How densely can fermions fill a Landau level with some angular momenta forbidden?

Fermions with four flavours occupy one Landau level of the infinite plane, with magnetic length 1, and m is a pair's relative angular momentum. We bound the greatest filling ν, in particles per flux quantum, at which (a) no pair has m = 1 or 3; (b) no pair has m = 1, 2 or 4; (c) no pair has m = 0, 1, 2, 3 or 4.

Ceilings on ν are rounded up, and ratios come from the printed numbers.

The guiding centres Rⱼ have a structure factor s = ⟨|Σⱼ exp(ik·Rⱼ)|²⟩/N ≥ 0, averaged over angles and without the mean density's peak. Write x = k² and [f] = ∫s f exp(−x/2) dx. A particle has on average aₘ = 2ν − 2(−1)ᵐ + [Lₘ] ≥ 0 partners of relative angular momentum m, with Laguerre's Lₘ(x). Swapping a pair's flavours gives −(−1)ᵐ, so the SU(4) generators' structure factor, also nonnegative, has moments [Lₘ]′ = 15/2 − (5/4)aₘ for even m and −15/2 + (3/4)aₘ for odd m. A nonnegative function has a nonnegative moment, and adding amplitudes until only ν is left caps ν. Interval arithmetic proves each inequality for all x ≥ 0.

(a) a₁ = a₃ = 0. Halperin's state, with powers 5 (like) and 4 (unlike), reaches ν = 4/17.
W = 0.46L₀ + 0.24975L₁ + 0.1675L₂ + 0.0825L₃ + 0.0425L₄ − 0.001L₅ = 1.00125 − 0.99725x + 0.66x²/2 − 0.2425x³/6 + 0.0375x⁴/24 + 0.001x⁵/120 ≥ 0
Y = 0.368L₀ + 0.199L₁ + 0.134L₂ + 0.066L₃ + 0.034L₄ = 0.801 − 0.801x + 0.536x²/2 − 0.202x³/6 + 0.034x⁴/24 ≥ 0

x | 0.5 | 1 | 2.5 | 4 | 7 | 9.5 | 15
W | 0.580 | 0.295 | 0.001 | 0.114 | 0.219 | 0.029 | 9.316
Y | 0.463 | 0.236 | 0.003 | 0.093 | 0.180 | 0.052 | 7.180

So 0 ≤ [W] + [Y]′ + 0.001a₅ = 2.71 − 2.0025ν, and ν ≤ 1.3534.

(b) a₁ = a₂ = a₄ = 0. Laughlin's Π(zᵢ − zⱼ)³, in one flavour, reaches ν = 1/3.
W = 0.385L₀ + 0.2165L₁ + 0.234L₂ − 0.0165L₃ + 0.18275L₄ = 1.00175 − 1.366x + 1.281x²/2 − 0.7145x³/6 + 0.18275x⁴/24 ≥ 0
Y = 0.308L₀ + 0.142L₁ + 0.064L₂ + 0.022L₃ + 0.007L₄ = 0.543 − 0.364x + 0.172x²/2 − 0.05x³/6 + 0.007x⁴/24 ≥ 0

x | 0.5 | 1 | 2 | 4.1 | 5.9 | 11.1 | 15
W | 0.464 | 0.165 | 0.001 | 0.112 | 0.008 | 17.49 | 108
Y | 0.381 | 0.257 | 0.097 | 0.004 | 0.031 | 0.129 | 1.074

So 0 ≤ [W] + [Y]′ = 2.816 − 2.0035ν, and ν ≤ 1.4056.

(c) a₀ = a₁ = a₂ = a₃ = a₄ = 0. Laughlin's Π(zᵢ − zⱼ)⁵, in one flavour, reaches ν = 1/5.
W = 0.458525L₀ + 0.25L₁ + 0.1666L₂ + 0.0832L₃ + 0.0415L₄ = 0.999825 − 0.9988x + 0.6652x²/2 − 0.2492x³/6 + 0.0415x⁴/24 ≥ 0
Y = 0.0001L₀ ≥ 0

x | 0.5 | 1.2 | 2.5 | 4 | 6.8 | 9.5 | 15
W | 0.578 | 0.212 | 0.0002 | 0.111 | 0.225 | 0.003 | 8.217
Y | 0.0001 | 0.0001 | 0.0001 | 0.0001 | 0.0001 | 0.0001 | 0.0001

So 0 ≤ [W] + [Y]′ = 0.6676 − 1.99965ν, and ν ≤ 0.3339.

Optimized ceilings on ν follow, first from the pair constraints up to a given m, and last with one group of them left out.

Constraints | (a) | (b) | (c) | Time
m ≤ 3 | 2.0001 | – | – | 0.03 s
m ≤ 4 | – | 1.3908 | 0.3334 | 0.04 s
m ≤ 5 | 1.3334 | 1.3908 | 0.3334 | 0.04 s
m ≤ 7 | 1.2470 | 1.3846 | 0.3334 | 0.06 s
m ≤ 11 | 1.2023 | 1.3740 | 0.3241 | 0.1 s
m ≤ 15 | 1.1910 | 1.3574 | 0.3224 | 0.1 s
m ≤ 19 | 1.1882 | 1.3442 | 0.3222 | 0.2 s
m ≤ 18 without aₘ ≥ 0 | 1.2077 | 1.3697 | 0.3334 | –
m ≤ 19 without the flavour channel | none found | none found | 0.3222 | –

So the greatest filling lies (a) between 4/17 and 1.1882, a ratio of 5.05; (b) between 1/3 and 1.3442, a ratio of 4.03; (c) between 1/5 and 0.3222, a ratio of 1.61. With pair constraints alone, the relaxations' optima begin with these uncertified amplitudes, where 0 means under 0.0005:

m | 0 | 1 | 2 | 3 | 4 | 5 | 6 | 7 | 8 | 9
(a) aₘ | 3.40 | 0 | 0.47 | 0 | 2.75 | 9.74 | 2.85 | 3.52 | 0 | 2.97
(b) aₘ | 4.20 | 0 | 0 | 3.63 | 0 | 4.72 | 5.46 | 5.78 | 5.47 | 4.18
(c) aₘ | 0 | 0 | 0 | 0 | 0 | 5.26 | 0.70 | 0 | 0 | 0